A wire with three sharp bends

A hard-walled strip of width 1 has mitred corners. Its centre line comes from infinity, turns 75° left at A, runs 2.5, turns 105° right at B, runs 1.5, turns 45° right at C, and goes on for ever. Bound the eigenvalues λₙ of −∇² below the continuum's edge π².

Bounds are rounded outwards (lower ones down, upper ones up). Gaps and binding energies come from the printed numbers.

Let the two leads start 1/4 beyond the first and last inner corners. Cut each lead off. A hard wall at the cut raises the levels. A Robin wall with the coefficient κ = √(t − ε), where t is that lead's threshold, can only lower any level that lies below the energy ε. With ε at the edge, finite elements (Lehmann–Goerisch from below, Ritz from above) bracket the count:

lead kept, in widths | Robin levels ≥ | hard levels ≤ | count | time
0 | 8.485, 9.308, 10.85 | 8.696, 11.03 | 1 to 2 | 0.5 s
1/2 | 8.555, 9.466, 10.47 | 8.623, 10.22 | 1 to 2 | 0.2 s
3/2 | 8.583, 9.578, 10.15 | 8.593, 9.783, 10.91 | 2 | 0.2 s

Putting ε at each level gives the lower bounds below, and trial tails that decay at the rate κ give the upper ones. Binding is the edge minus the upper bound.

n | κ | lower | upper | binding/edge | gap/binding
1 | 1.131 | 8.58840 | 8.58896 | 13.0% | 0.044%
2 | 0.4688 | 9.64925 | 9.64958 | 2.23% | 0.15%

So exactly two levels lie below the edge. By the same method, a lone bend has its lowest level in [9.8208, 9.8210] at 45°, [9.5159, 9.5166] at 75° and [8.6429, 8.6454] at 105°. So by the upper bounds λ₁ binds 1.05 times as strongly as the sharpest bend alone. The table gives the trial probabilities (uncertified).

n | AB | BC | both ends
1 | 48.7% | 45.7% | 5.6%
2 | 30.5% | 4.7% | 64.8%